Free energy of a mixed-spin Heisenberg cluster of six sites

Quantum spins a of size 5/2 and b, c, d, e, f of size 1/2 have H = ΣJ S·S′ = a·b + a·c + a·d + a·e + 2 (b·d + b·f + c·d + c·f). With ħ and Boltzmann's constant 1, bound F = −T ln Z at T = 1.

Bounds are rounded outwards (lower ones down, upper ones up), and the gaps between them come from the printed numbers.

There are 6 × 2⁵ = 192 states. With X = S(S + 1) = 35/4 and 3/4, the means mₙ of Hⁿ over them are m₁ = 0, m₂ = ΣJ²XX′/3 = (4×(3/4)×(35/4) + 4×4×(3/4)²)/3 = 47/4 and, with two triangles, abd and acd, m₃ = (2/3)ΣΠ(JX) − ΣJ³XX′/6 = (2/3)(2×315/32) − (177/4)/6 = 23/4. Exact integer traces give the next ones as 11233/32, 2705/8, 1788719/128, 131201/8.

Adding angular momenta, a·(b + c + d + e) ≥ −7, 2 d·(b + c) ≥ −2 and 2 f·(b + c) ≥ −2, so H ≥ −11. Parallel spins give the ceiling 7.

Z/192 is the mean over the spectrum of φ(x) = exp(−x), whose derivatives alternate in sign. A Gauss, Radau or Lobatto rule replaces the spectrum by a few weighted nodes with the same first K moments. It fixes none, one or both of those two ends as nodes, and the others are the roots of an orthogonal polynomial. By Hermite's remainder it overestimates Z if it has a node at −11, and otherwise underestimates it.
K = 2: Radau gives (47/531) φ(−11) + (484/531) φ(47/44) ≈ 5299.6 + 0.3, so F ≥ −13.833.
   Radau gives (196/243) φ(−47/28) + (47/243) φ(7) ≈ 4.322 + 0.0002, so F ≤ −6.721.
K = 3: Lobatto gives 0.03320 φ(−11) + 0.8199 φ(−211/261) + 0.1469 φ(7) ≈ 1988 + 2 + 0.0001, so F ≥ −12.854.
   Gauss, from the roots of 188x² − 92x − 2209, gives 0.53560 φ(−3.1919) + 0.46440 φ(3.6812) ≈ 13.03 + 0.01, so F ≤ −7.825.
K = 4: Radau, from the roots of 172408x² − 380268x − 1709721, gives 0.013545 φ(−11) + 0.63392 φ(−2.234) + 0.35253 φ(4.439) ≈ 811.0 + 5.9 + 0.004, so F ≥ −11.964.
   Radau, from the roots of 50872x² + 163404x − 281673, gives 0.3133 φ(−4.455) + 0.5925 φ(1.243) + 0.09421 φ(7) ≈ 26.96 + 0.17 + 9×10⁻⁵, so F ≤ −8.558.
K = 5: Lobatto, from the roots of x² + 1.783x − 6.692, gives 0.005105 φ(−11) + 0.4037 φ(−3.628) + 0.5077 φ(1.845) + 0.08349 φ(7) ≈ 305.7 + 15.2 + 0.1 + 8×10⁻⁵, so F ≥ −11.029.
   Gauss, from the roots of x³ − 0.47004x² − 29.645x − 0.22703, gives 0.206426 φ(−5.21077) + 0.6037 φ(−0.007659) + 0.1899 φ(5.688) ≈ 37.82 + 0.61 + 0.0006, so F ≤ −8.906.
K = 6: Radau, from the roots of x³ − 2.2204x² − 25.784x + 17.130, gives 0.002470 φ(−11) + 0.2838 φ(−4.446) + 0.5592 φ(0.6393) + 0.1545 φ(6.027) ≈ 147.9 + 24.2 + 0.3 + 0.0004, so F ≥ −10.408.
   Radau, from the roots of x³ + 4.4173x² − 13.947x − 27.288, gives 0.11936 φ(−5.9857) + 0.49562 φ(−1.490) + 0.31514 φ(3.059) + 0.069881 φ(7) ≈ 47.47 + 2.20 + 0.01 + 6×10⁻⁵, so F ≤ −9.163.

Twenty traces took <0.01 s. Gaps are relative to −T ln 192 − F, which is 4.07 at the last row's midpoint, and some odd K are skipped.
K | F ≥ | F ≤ | gap
6 | −10.408 | −9.163 | 31%
7 | −9.789 | −9.251 | 13%
8 | −9.529 | −9.303 | 5.6%
9 | −9.372 | −9.315 | 1.4%
10 | −9.340 | −9.321 | 0.47%
12 | −9.3238 | −9.3226 | 0.029%
14 | −9.322805 | −9.322753 | 0.0013%
16 | −9.3227606 | −9.3227588 | 4.4×10⁻⁵%
For the lower bound at K = 6, the bond-by-bond floor −13 gives −11.247, and the floor −7.40 from a certified diagonalization gives −9.456.

The susceptibility has χT = tr M²e^(−H/T)/Z, with M = ΣSᶻ. The same rules bound that trace, on the spectrum weighted by M², and it is divided by the opposite bound on Z. The mean of M² over all states is ΣX/3 = 25/6, that of M²H is (2/9)ΣJXX′ = 41/6, and higher powers of H give 355/6, 2839/12, 385061/192, 1960087/192. With K = 12:
T | F ≥ | F ≤ | χT ≥ | χT ≤
4 | −22.409 | −22.408 | 2.804 | 2.805
2 | −13.031 | −13.030 | 2.043 | 2.044
1 | −9.324 | −9.322 | 1.405 | 1.410
1/2 | −8.29 | −8.09 | 0.67 | 1.84
1/4 | −9.41 | −7.62 | 0.0004 | no useful bound